Ground-state phase diagram of the hard-core lattice gas on the centred rectangular lattice

The infinite centred rectangular lattice consists of the integer points (x, y) with x + y even, with metric R² = x² + 2y². Each site has an occupation n = 0 or 1, and H = Σ V nᵢnⱼ − Σ μ nᵢ, counting each pair once, with couplings labelled by symmetry class. No two particles may form a pair of class 1, 2, 3, 4, 5 or 6.

class | R² | example | pairs per site
1 | 3 | (0,0) to (1,1) | 2
2 | 4 | (0,0) to (2,0) | 1
3 | 8 | (0,0) to (0,2) | 1
4 | 11 | (0,0) to (3,1) | 2
5 | 12 | (0,0) to (2,2) | 2
6 | 16 | (0,0) to (4,0) | 1
7 | 19 | (0,0) to (1,3) | 2
8 | 24 | (0,0) to (4,2) | 2
9′ | 27 | (0,0) to (5,1) | 2

Bound the ground-state energy per site, E₀, for all real V₇, V₈, V₉′ and μ.

With spatial averages θ = ⟨n⟩ and P = ⟨nᵢnⱼ⟩, the energy per site is E = −μθ + 2V₇P₇ + 2V₈P₈ + 2V₉′P₉′. An inequality that holds in every state of a small cluster can be averaged over all the cluster's symmetry images. That makes it a linear constraint on these moments in any configuration, periodic or not. Below, a, b, c, … are the values on a cluster's sites, in order, and brackets give the classes of their pairs.

On the triangle a (0,0), b (2,0), c (1,3) [ab excluded; ac, bc in class 7], the integer N = a+b−c has ⟨N⟩ = θ and ⟨N²⟩ = 3θ − 4P₇, so N(N−1) ≥ 0 gives L₁ = θ − 2P₇ ≥ 0.
On the triangle a (0,0), b (5,1), c (0,2) [ac excluded; ab, bc in 9′], (a−b+c)(a−b+c−1) ≥ 0 gives L₂ = θ − 2P₉′ ≥ 0.
On a (0,0), b (2,0), c (−3,1), d (1,3) [ab, ac excluded; ad, bd in 7; cd in 8; bc in 9′], N = a+b+c−d has ⟨N⟩ = 2θ and ⟨N²⟩ = 4θ − 4P₇ − 2P₈ + 2P₉′, so N(N−1) ≥ 0 gives L₃ = θ − 2P₇ − P₈ + P₉′ ≥ 0.
On a (1,−1), b (0,0), c (5,1), d (0,2) [ab, bd excluded; ad in 7; ac in 8; bc, cd in 9′], N = a+b−c+d has ⟨N⟩ = 2θ and ⟨N²⟩ = 4θ + 2P₇ − 2P₈ − 4P₉′, so N(N−1) ≥ 0 gives L₄ = θ + P₇ − P₈ − 2P₉′ ≥ 0.
On a (−2,0), b (0,0), c (2,0), d (−1,1), e (1,1), f (3,1), g (−2,2), k (0,2), l (2,2) [ab, ac, ad, ae, ag, ak, bc, bd, be, bf, bg, bk, bl, cd, ce, cf, ck, cl, de, df, dg, dk, dl, ef, eg, ek, el, fk, fl, gk, gl, kl excluded; al, cg in 8; af, fg in 9′], N = a+b+c+d+e+f+g+k+l has ⟨N⟩ = 9θ and ⟨N²⟩ = 9θ + 4P₈ + 4P₉′, so (N−1)(N−2) ≥ 0 gives L₅ = 1 − 9θ + 2P₈ + 2P₉′ ≥ 0.
On a (−1,−1), b (1,−1), c (3,−1), d (−2,0), e (0,0), f (2,0), g (4,0), k (−1,1), l (1,1), m (3,1), o (0,2), add these lines, whose means follow the arrows:
  −(a + b + c + d + e + f + k + l + m) → −9θ
  am + ck − go → P₈
  ag + cd + dm → 3P₉′
Over 24 allowed states the least sum is −1, so L₆ = 1 − 9θ + P₈ + 3P₉′ ≥ 0.
On a (−1,−1), b (1,−1), c (3,−1), d (−2,0), e (0,0), f (2,0), g (−1,1), k (1,1), l (3,1), m (0,2), o (2,2), add:
  c − (a + b + d + e + f + g + k + l + m + o) → −9θ
  am + bm + bo − co → 2P₇
  2do + al − cg → 2P₈
  dl − cd → 0, in class 9′
  ao − cm → 0, in a further class 9, with R² = 27
Over 24 allowed states the least sum is −1, so L₇ = 1 − 9θ + 2P₇ + 2P₈ ≥ 0.
On the sites of L₇, add:
  c − (a + b + d + e + f + g + k + l + m + o) → −9θ
  am + bm + bo → 3P₇
  al + do − cg → P₈
  dl − cd → 0, in class 9′
  ao − cm → 0, in class 9
Over 24 allowed states the least sum is −1, so L₈ = 1 − 9θ + 3P₇ + P₈ ≥ 0.

These, with the obvious P₇ ≥ 0, P₈ ≥ 0 and P₉′ ≥ 0, enclose a polytope with 7 vertices. As E is linear, its least value at a vertex bounds E₀ from below.

vertex | k with Lₖ = 0 | θ | P₇ | P₈ | P₉′ | E
I | 1, 2, 3, 4 | 0 | 0 | 0 | 0 | 0
II | 1, 2, 3, 4, 5, 6, 7, 8 | 1/7 | 1/14 | 1/14 | 1/14 | (V₇ + V₈ + V₉′ − μ)/7
III | 1, 2, 5, 7 | 1/8 | 1/16 | 0 | 1/16 | (V₇ + V₉′ − μ)/8
IV | 3, 4, 6, 8 | 1/8 | 0 | 1/8 | 0 | (2V₈ − μ)/8
V | 1, 3, 5, 6 | 1/9 | 1/18 | 0 | 0 | (V₇ − μ)/9
VI | 2, 4, 7, 8 | 1/9 | 0 | 0 | 1/18 | (V₉′ − μ)/9
VII | 5, 6, 7, 8 | 1/9 | 0 | 0 | 0 | −μ/9

Periodic structures realize these:
I: the empty lattice.
II: particles only where x + 2y ≡ 0 mod 7 (7-site cell).
III: particles only where 3x − y ≡ 0 mod 16 (8-site cell).
IV: particles only where x + 2y ≡ 0 mod 8 (8-site cell).
V: particles only where 3x − y ≡ 0 mod 9 (9-site cell).
VI: particles only where 2x + y ≡ 0 mod 9 (9-site cell).
VII: particles only at (0,0), with periods (3,3), (3,−3) (9-site cell).

As all 7 are realized, the bound is always exact. A realized vertex is a ground state wherever no adjacent vertex (in brackets) is lower, for example:
V: μ ≥ V₇ (I), 2V₇ + 9V₈ + 9V₉′ ≥ 2μ (II), V₇ + 9V₉′ ≥ μ (III), 18V₈ ≥ 8V₇ + μ (IV), V₇ ≤ 0 (VII).
VI: μ ≥ V₉′ (I), 9V₇ + 9V₈ + 2V₉′ ≥ 2μ (II), 9V₇ + V₉′ ≥ μ (III), 18V₈ ≥ 8V₉′ + μ (IV), V₉′ ≤ 0 (VII).
VII: μ ≥ 0 (I), 9V₇ + 9V₈ + 9V₉′ ≥ 2μ (II), 9V₇ + 9V₉′ ≥ μ (III), 18V₈ ≥ μ (IV), V₇ ≥ 0 (V), V₉′ ≥ 0 (VI).

The last table starts from the box in which each moment has its own range, and admits the Lₖ by cluster size. It counts the region's vertices and those that a structure realizes. The searches whose results were kept took 0.3 s, with candidate clusters and inequalities already listed.

inequalities | vertices | realized | relative volume
none | 16 | 1 | 145000
up to 3 sites | 10 | 1 | 12100
up to 4 sites | 7 | 1 | 4540
up to 9 sites | 7 | 5 | 1.16
up to 11 sites | 7 | 7 | 1.00